Effective mass along ∇y from the ground state's density, in an oblique lattice with plane group p2

In the infinite continuum, H = −∇² + (∇²√ρ)/√ρ has ground state √ρ, where

ρ = 1 − 0.3 C₁ − 0.3 C₂
C₁ = cos y
C₂ = cos(x + y)

The coordinates are the phases of the reciprocal basis vectors, in which ∇² = ∂x² + 0.5∂x∂y + 1.5∂y². For small k along ∇y the lowest band is φ|k|². Bound φ = m/m*, which is also a mean-field condensate's superfluid fraction at this density.

Bounds are rounded outwards (lower ones down, upper ones up). Percentages come from the printed numbers.

For periodic u, the state √ρ exp(iκ(y + u)) has energy κ²J, where J = ⟨ρ|∇(y + u)|²⟩ is a mean over the cell. The best u is exact to order κ², so φ = min J/1.5. Term by term, 0.4 ≤ ρ ≤ 1.6, so φ ≥ 0.4. By Cauchy–Schwarz, any conserved current also gives a lower bound. A uniform one gives φ ≥ 1/⟨1/ρ⟩ ≥ 0.89. At fixed y, ρ averages to 1 − 0.3 cos y, so the best u(y) gives the harmonic mean of that, φ ≤ 0.954.

Any u has a residual r = ∇·ρ∇(y + u), and correcting it would lower J by exactly ⟨r (−∇·ρ∇)⁻¹ r⟩. Replacing ρ there by its extremes puts the minimum between J − R/0.4 and J − R/1.6, where R = ⟨r (−∇²)⁻¹ r⟩. These six waves are needed, with −∇²f = tf:

wave | t | mean square
f₁ = sin y | 1.5 | 1/2
f₂ = sin(x + y) | 3 | 1/2
f₃ = sin x | 1 | 1/2
f₄ = sin 2y | 6 | 1/2
f₅ = sin(x + 2y) | 8 | 1/2
f₆ = sin(2x + 2y) | 12 | 1/2

∇y·∇C₁ = −1.5 f₁ and ∇y·∇C₂ = −1.75 f₂. So u = 0 has r = 0.45 f₁ + 0.525 f₂ and R = 0.45²×(1/2)/1.5 + 0.525²×(1/2)/3 ≈ 0.11344, giving 0.810 ≤ φ ≤ 0.953, which gains nothing from below. Next vary u in f₁ and f₂.

−∇·(C₁∇f₁) = (3/2) f₄
−∇·(C₂∇f₁) = (1/8) f₃ + (13/8) f₅
−∇·(C₁∇f₂) = (5/8) f₃ + (19/8) f₅
−∇·(C₂∇f₂) = 3 f₆

With coefficients c₁ and c₂, J = 1.5 − 0.45 c₁ − 0.525 c₂ + 0.75 c₁² + 1.5 c₂². Near its minimum, u = 0.3 f₁ + 0.18 f₂ has J ≈ 1.3866 and
r = −0.015 f₂ + 0.045 f₃ + 0.135 f₄ + 0.2745 f₅ + 0.162 f₆.
Then R ≈ 0.00837 (its largest parts being 56% from f₅, 18% from f₄ and 13% from f₆), so 0.910 ≤ φ ≤ 0.921. The best u has the symmetry of ∇y·∇ρ, and all such waves up to a cutoff give:

symmetrized waves in u | J/1.5 ≤ | φ ≥ | φ ≤ | width/(1 − φ) | time
4 with t ≤ 3 | 0.9238 | 0.9116 | 0.9207 | 11% | 19 ms
9 with t ≤ 6.5 | 0.9227 | 0.9127 | 0.9202 | 9.1% | 1 ms
20 with t ≤ 15.5 | 0.91845 | 0.91745 | 0.91820 | 0.91% | 1 ms
44 with t ≤ 35.5 | 0.917984 | 0.917952 | 0.917976 | 0.029% | 1 ms
97 with t ≤ 73 | 0.91796835 | 0.91796792 | 0.91796825 | 0.00040% | 2 ms

So 1.08936229 ≤ m*/m ≤ 1.08936269. Second order in ρ − 1 gives 1 − 0.11344/1.5, which is provably too high, by about 7.8% of 1 − φ. Along ∇x, φ lies in [0.9726, 0.9727], so that direction is lighter.

Changing the modulation gives:

ρ | second order | certified φ
1 − 0.15 C₁ − 0.15 C₂ | 0.9811 | [0.9807, 0.9808]
1 − 0.3 C₂ | 0.9694 | [0.9686, 0.9687]
1 − 0.3 C₁ | 0.9550 | [0.9539, 0.9540]